Spectral gap of a quantum graph with eleven vertices and 16 wires

The wires are AB, AC, AD, BG, BJ, CI, DG, EH, EK, HI of length 1; AI, CF, DE, FG, FH, GI of length 2. The Hamiltonian is −d²/dx², with ψ continuous and outgoing slopes that add up to zero at each vertex, so λ₁ = 0. Bound the gap λ₂. Does an extra wire raise it or lower it?

Bounds are rounded outwards (lower ones down, upper ones up). Percentages and ratios come from the printed bounds.

Cutting BJ or EK disconnects the graph, so rearrangement compares it only with an interval of the same length 22 (Nicaise): λ₂ ≥ π²/484 ≥ 0.0203.

From above, take ψ linear on each wire, with A = −2, B = −4, C = −1, D = 0, E = 7, F = 0, G = −2, H = 4, I = 0, J = −5, K = 9.

wire | ℓ | ∫ψ′² | ∫ψ | ∫ψ²
AB | 1 | 4 | −3 | 28/3
AC | 1 | 1 | −3/2 | 7/3
AD | 1 | 4 | −1 | 4/3
AI | 2 | 2 | −2 | 8/3
BG | 1 | 4 | −3 | 28/3
BJ | 1 | 1 | −9/2 | 61/3
CF | 2 | 1/2 | −1 | 2/3
CI | 1 | 1 | −1/2 | 1/3
DE | 2 | 49/2 | 7 | 98/3
DG | 1 | 4 | −1 | 4/3
EH | 1 | 9 | 11/2 | 31
EK | 1 | 4 | 8 | 193/3
FG | 2 | 2 | −2 | 8/3
FH | 2 | 8 | 4 | 32/3
GI | 2 | 2 | −2 | 8/3
HI | 1 | 16 | 2 | 16/3
all | 22 | 87 | 5 | 197

With its mean removed, λ₂ ≤ 87/(197 − 5²/22) = 1914/4309 ≤ 0.4442.

On all such functions, ∫ψ′² − 0.42∫ψ² has the diagonal (2.8, 2.58, 1.94, 1.94, 1.94, 0.66, 2.16, 1.94, 2.16, 0.86, 0.86) and the off-diagonals −1.07 for ℓ = 1 and −0.64 for ℓ = 2. Of its pivots 2.80, 2.17, 1.45, 1.29, 1.62, 0.336, −2.99, 1.88, 3.93, 0.328, 0.056, one is negative, so these functions' gap exceeds 0.42. The rest of a general ψ vanishes at the vertices, adds its energy without a cross term, and costs at least π²/4. By Cauchy–Schwarz, 1/λ₂ ≤ 1/0.42 + 4/π², so λ₂ ≥ 0.3589. Dividing the wires into equal elements, the same two arguments give:

length | nodes | lower | upper | width/upper | time
1 | 17 | 0.413 | 0.432 | 4.4% | 3 ms
1/2 | 39 | 0.4160 | 0.4205 | 1.1% | 4 ms
1/4 | 83 | 0.4166 | 0.4178 | 0.29% | 8 ms
1/8 | 171 | 0.41679 | 0.41708 | 0.070% | 20 ms

On a wire of length ℓ, a solution of energy k² is fixed by its end values, which allows an exact count. The number of levels below k² is Σ⌊kℓ/π⌋ plus the number of negative Gaussian pivots of the vertex matrix with diagonal Σ cot kℓ and off-diagonals −1/sin kℓ.

Here every kℓ is below π, so only the pivots count.

k | pivots, A to K | count
0.64563 | 4.27, 3.34, 2.17, 1.89, 2.37, 0.272, −11.2, 2.66, 5.18, 0.438, 4.1×10⁻⁵ | 1
0.64564 | 4.27, 3.34, 2.17, 1.89, 2.37, 0.272, −11.2, 2.66, 5.18, 0.438, −1.7×10⁻⁵ | 2

The count alone gives 0.416838 ≤ λ₂ ≤ 0.416852, and its lower bound is 21 times the first one.

An extra wire adds both a connection and some length. The same count is repeated for four of the 55 pairs of vertices, starting where the trial ψ differs most.

added | ℓ | trial ψ at its vertices | new λ₂ ≥ | new λ₂ ≤ | change of midpoint
JK | 1 | −5, 9 | 0.46166 | 0.46167 | +11%
JK | 3 | −5, 9 | 0.29240 | 0.29241 | −30%
JK | 8 | −5, 9 | 0.11117 | 0.11118 | −73%
CE | 1 | −1, 7 | 0.48652 | 0.48653 | +17%
CE | 3 | −1, 7 | 0.39929 | 0.39930 | −4.2%
CE | 8 | −1, 7 | 0.15675 | 0.15676 | −62%
CJ | 1 | −1, −5 | 0.41171 | 0.41172 | −1.2%
CJ | 3 | −1, −5 | 0.34157 | 0.34158 | −18%
CJ | 8 | −1, −5 | 0.13093 | 0.13094 | −69%
EK | 1 | 7, 9 | 0.33071 | 0.33072 | −21%
EK | 3 | 7, 9 | 0.20674 | 0.20675 | −50%
EK | 8 | 7, 9 | 0.090457 | 0.090459 | −78%

Among these, the largest rise is 17%, for CE of length 1, and the largest fall is 78%, for EK of length 8.